Torsional levels of fluorine nitrate

Let φ be the O–N–O–F dihedral angle of fluorine nitrate (SMILES O=[N+]([O-])OF). In cm⁻¹, on 2π-periodic functions,

H = −(d/dφ)F(d/dφ) + V, F = 1.59 + 0.25 cos 2φ,
V = 1594 − 1566 cos 2φ − 28 cos 4φ.

V was fitted to MP2/def2-TZVPP energies along a relaxed scan (rms error 2 cm⁻¹), and F to the inverse reduced moment of inertia; the rounded numbers define H. Let E₀ < E₁ < … be the levels whose states are even in φ and have period π. Bound the ground level E₀ and the spacings above it, and find what they prove about the shape of fluorine nitrate. All claims are about this model, not about experiment.

Bounds, including derived ones, the tabulated min U and any figure marked "at least" or "at most", are rounded outwards (lower ones down, upper ones up). Percentages come from the printed numbers.

Between 0° and 90°, V peaks at 90° (3132.0). The well at 0° has V = 0.000 and V″ = 6712.00, so its harmonic quantum is √(2·1.84000·6712.00) = 157.163 and its harmonic ground level 78.582.

For any S(φ), Barta's inequality with exp S gives E₀ ≥ min U, where U = V − (FS′)′ − FS′². A cosine series S makes U a polynomial in cos 2φ, whose minimum is checked by Sturm's theorem.

S = 10.5 cos 2φ gives U ≈ 1243.40 − 1526.78 cos 2φ + 333.10 cos 4φ + 27.56 cos 6φ, with the minimum 76.56 at 7°.

S = 13.75406 cos 2φ − 0.80154 cos 4φ gives a U with the minima 77.6325 at 0° and 77.6326 at 11°.

S = 15.279176 cos 2φ − 1.414549 cos 4φ + 0.103409 cos 6φ gives a U with the minima 77.65983 at 5° and 77.65983 at 14°.

cosines in S | best min U found | distance to the upper bound 77.660914, relative to the zero-point energy 77.7 | time
1 | 76.5 | 1.5% | 90 ms
2 | 77.632 | 0.037% | 100 ms
3 | 77.6598 | 0.0014% | 200 ms
4 | 77.660857 | 7.3×10⁻⁵% | 300 ms

Excited levels need another argument. Keep cos mφ for even m ≤ M. Within the omitted waves H ≥ 1.34m², and only the first 2 of them couple back, so a finite matrix bounds every level from below. That floor passes E₁ only from m ≈ √(383.9/1.34) = 16.9. The upper ends are Ritz values, and the results after this table use M = 40.

M | E₀ | E₁ | time
8 | [−264, 104] | [142, 733] | 5 ms
16 | [52, 78] | [86, 398] | 7 ms
24 | [77.66066, 77.66101] | [383.67, 383.88] | 10 ms
32 | [77.660913, 77.660914] | [383.850007, 383.850012] | 10 ms
40 | [77.660913, 77.660914] | [383.850009, 383.850010] | 10 ms

In this table Barta's bound with 4 cosines is passed at M = 32. The lowest harmonic level, 78.582, is too high by at least 0.92.

With E₁ in [383.850009, 383.850010], the spacing E₁ − E₀ is 306.18 to 306.19. The same truncation works in the other sectors, where the bounds are subtracted before rounding. Among sin mφ with even m, the lowest level is 154.46 to 154.47 above E₀. Among cos mφ with odd m, the lowest level is at most 2×10⁻⁹ above E₀. Among sin mφ with odd m, the lowest level is 154.46 to 154.47 above E₀. E₀ is about 3054.3 below the lowest peak, at 90°.

Gaps and ratios use the printed bounds unless stated. Intermediate decimals and uncertified values are each rounded from full precision, but the harmonic levels use the printed ones.